A local average in the spin-1 Ising antiferromagnet in a field on the edge-decorated diamond lattice

The infinite edge-decorated diamond lattice has sites A to F in each cell (x,y,z). The bonds are A–B, A–F(0,0,−1), B–C, B–D, B–E(−1,0,0), C–F(0,−1,0), D–F, E–F and their translates, where a bare letter means cell 0. Each site has a spin σ = +1, 0 or −1. The Boltzmann weight has a factor (1/2)^(σᵢσⱼ) for each bond and (3/2)^σᵢ for each site. Bound ⟨σᵢ⟩ on site D, averaged over the lattice's symmetries, in any periodic Gibbs state.

Bounds are rounded outwards (lower ones down, upper ones up), and the gaps between them come from the printed numbers.

Averaging over lattice symmetries keeps a state Gibbs. In a Gibbs state any finite set of free sites has Boltzmann probabilities given its boundary (the Dobrushin–Lanford–Ruelle equations), but the boundary's distribution is unknown. So any quantity's average lies between its least and greatest conditional mean, and terms that average to zero by symmetry may be added to it first. The tables give these conditional means, with one boundary state for each distinct row of means, and in each ⟨X⟩ is the wanted average.

Let site 0 = A be free, with the boundary 1 = B, 2 = F(0,0,−1). Take X = σ₀.
boundary | odds +:0:− | X
++ | 9:24:64 | −55/97
+0 | 9:12:16 | −7/37
+− | 9:6:4 | 5/19
0− | 9:3:1 | 8/13
−− | 36:6:1 | 35/43
X is least at ++, so ⟨X⟩ ≥ −55/97. X is greatest at −−, so ⟨X⟩ ≤ 35/43.

Let sites 0 = A and 1 = B be free, with the boundary 2 = F(0,0,−1), 3 = C, 4 = D, 5 = E(−1,0,0). Take X = σ₀, Y = (σ₃ + σ₄ + σ₅)/3, V = σ₁ and W = σ₂. By symmetry ⟨X⟩ = ⟨Y⟩ and ⟨V⟩ = ⟨W⟩.
boundary | X | Y | V | W | X + 3(X − Y) − 2(V − W) | X + (3/5)(X − Y) − (4/9)(V − W)
++++ | 0.1655 | 1 | −0.7781 | 1 | 1.218 | 0.455
+++0 | 0.05976 | 2/3 | −0.53121 | 1 | 1.301 | 0.376
+++− | −0.1152 | 1/3 | −0.1152 | 1 | 0.770 | 0.111
++0− | −0.3078 | 0 | 0.3510 | 1 | 0.067 | −0.204
++−− | −0.4415 | −1/3 | 0.6806 | 1 | −0.127 | −0.364
+0−− | −0.5095 | −2/3 | 0.8514 | 1 | 0.259 | −0.349
+−−− | −0.5403 | −1 | 0.9304 | 1 | 0.978 | −0.234
0+++ | 0.5565 | 1 | −0.8390 | 0 | 0.904 | 0.663
0++0 | 0.4866 | 2/3 | −0.6549 | 0 | 1.256 | 0.670
0++− | 0.351 | 1/3 | −0.308 | 0 | 1.020 | 0.498
0+0− | 125/769 | 0 | 125/769 | 0 | 0.325 | 0.188
0+−− | −1/499 | −1/3 | 281/499 | 0 | −67/499 | −0.053
00−− | −40/403 | −2/3 | 320/403 | 0 | 0.015 | −0.112
0−−− | −0.1467 | −1 | 0.9040 | 0 | 0.605 | −0.036
−+++ | 0.7864 | 1 | −0.8721 | −1 | −0.110 | 0.601
−++0 | 0.75247 | 2/3 | −0.72766 | −1 | 0.465 | 0.68291
−++− | 0.6806 | 1/3 | −0.4415 | −1 | 0.605 | 0.641
−+0− | 281/499 | 0 | −1/499 | −1 | 0.257 | 0.457
−+−− | 32/73 | −1/3 | 32/73 | −1 | −0.123 | 0.262
−0−− | 311/883 | −2/3 | 641/883 | −1 | −0.043 | 0.196
−−−− | 0.3064 | −1 | 0.8712 | −1 | 0.483 | 0.259
X + 3(X − Y) − 2(V − W) is least at 0+−−, so ⟨X⟩ ≥ −67/499. X + (3/5)(X − Y) − (4/9)(V − W) is greatest at −++0, so ⟨X⟩ ≤ 0.6830.

Let sites 0 = A, 1 = B and 2 = C be free, with the boundary 3 = F(0,0,−1), 4 = D, 5 = E(−1,0,0), 6 = F(0,−1,0). Take X = (σ₀ + σ₂)/2, Y = (σ₄ + σ₅)/2, V = σ₁ and W = (σ₃ + σ₆)/2. By symmetry ⟨X⟩ = ⟨Y⟩ and ⟨V⟩ = ⟨W⟩.
boundary | X | Y | V | W | X + (17/9)(X − Y) − (11/6)(V − W) | X + (7/10)(X − Y) − (2/3)(V − W)
++++ | 0.0417 | 1 | −0.4865 | 1 | 0.957 | 0.362
+++0 | 0.287 | 1 | −0.626 | 1/2 | 1.005 | 0.539
+++− | 0.4412 | 1 | −0.7082 | 0 | 0.684 | 0.522
++0+ | −0.149 | 1/2 | −0.032 | 1 | 0.517 | 0.085
++00 | 0.13004 | 1/2 | −0.23926 | 1/2 | 0.787 | 0.364
++0− | 0.3323 | 1/2 | −0.3882 | 0 | 0.727 | 0.474
++−+ | −0.342 | 0 | 0.438 | 1 | 0.042 | −0.207
++−0 | −0.0715 | 0 | 0.2538 | 1/2 | 0.245 | 0.043
++−− | 0.1694 | 0 | 0.0853 | 0 | 0.333 | 0.231
+0−+ | −0.464 | −1/2 | 0.738 | 1 | 0.084 | −0.264
+0−0 | −0.22746 | −1/2 | 0.63436 | 1/2 | 0.0410 | −0.126
+0−− | 0.0183 | −1/2 | 0.5197 | 0 | 0.045 | 0.035
+−−+ | −0.5214 | −1 | 0.8823 | 1 | 0.598 | −0.108
+−−0 | −0.3099 | −1 | 0.8349 | 1/2 | 0.380 | −0.050
+−−− | −0.0722 | −1 | 0.7772 | 0 | 0.255 | 0.059
0++0 | 0.5149 | 1 | −0.7305 | 0 | 0.938 | 0.6623
0++− | 0.6522 | 1 | −0.7900 | −1/2 | 0.527 | 0.602
0+00 | 0.396 | 1/2 | −0.424 | 0 | 0.977 | 0.606
0+0− | 0.574696 | 1/2 | −0.545766 | −1/2 | 0.800 | 0.657
0+−0 | 0.2077 | 0 | 0.0473 | 0 | 0.513 | 0.322
0+−− | 0.4354 | 0 | −0.1234 | −1/2 | 0.567 | 0.489
00−0 | 0.0244 | −1/2 | 0.4968 | 0 | 0.104 | 0.060
00−− | 0.272 | −1/2 | 0.355 | −1/2 | 0.163 | 0.242
0−−0 | −0.0887 | −1 | 0.7680 | 0 | 0.225 | 0.037
0−−− | 0.1535 | −1 | 0.6893 | −1/2 | 0.152 | 0.168
−++− | 0.7776 | 1 | −0.8351 | −1 | 0.055 | 0.512
−+0− | 0.731 | 1/2 | −0.643 | −1 | 0.513 | 0.655
−+−− | 0.6374 | 0 | −0.2821 | −1 | 0.525 | 0.605
−0−− | 0.5063 | −1/2 | 100/509 | −1 | 0.214 | 0.413
−−−− | 181/461 | −1 | 0.5898 | −1 | 0.109 | 0.308
X + (17/9)(X − Y) − (11/6)(V − W) is least at +0−0, so ⟨X⟩ ≥ 0.0410. X + (7/10)(X − Y) − (2/3)(V − W) is greatest at 0++0, so ⟨X⟩ ≤ 0.6623.

Using every such identity gives a linear program for the boundary states' probabilities. Each row below adds one set of free sites, which replaces any that it contains. Gaps are relative to |⟨σᵢ⟩|, which is 0.461 at the Monte Carlo estimate.
region added | unknowns | ⟨σᵢ⟩ ≥ | ⟨σᵢ⟩ ≤ | gap | time
each single site | 21 | −0.125 | 0.662 | 171% | 0.01 s
A, B | 30 | 0.210 | 0.581 | 80% | 0.01 s
A, B, C | 36 | 0.317 | 0.536 | 48% | 0.01 s
F(0,0,−1), A, B | 128 | 0.317 | 0.532 | 47% | 0.05 s
A, B, C, D | 122 | 0.330 | 0.531 | 44% | 0.06 s
E(−1,0,0), A, B, C, D | 107 | 0.330 | 0.530 | 43% | 0.06 s
E(−1,0,0), F(−1,0,0), A, B, C, D | 165 | 0.384 | 0.502 | 26% | 2 s

In row 3, the range is [−0.522, 0.778] from one region and its own symmetries alone, [0.045, 0.620] with identities between single sites and [0.314, 0.536] with those between pairs. With the weight (1/2)^(σᵢσⱼ) changed to w^(σᵢσⱼ), row 3 gives [−0.934, 0.972] at w = 1/5, [−0.665, 0.898] at w = 1/3, [0.228, 0.238] at w = 2/3 and [0.219, 0.221] at w = 4/5.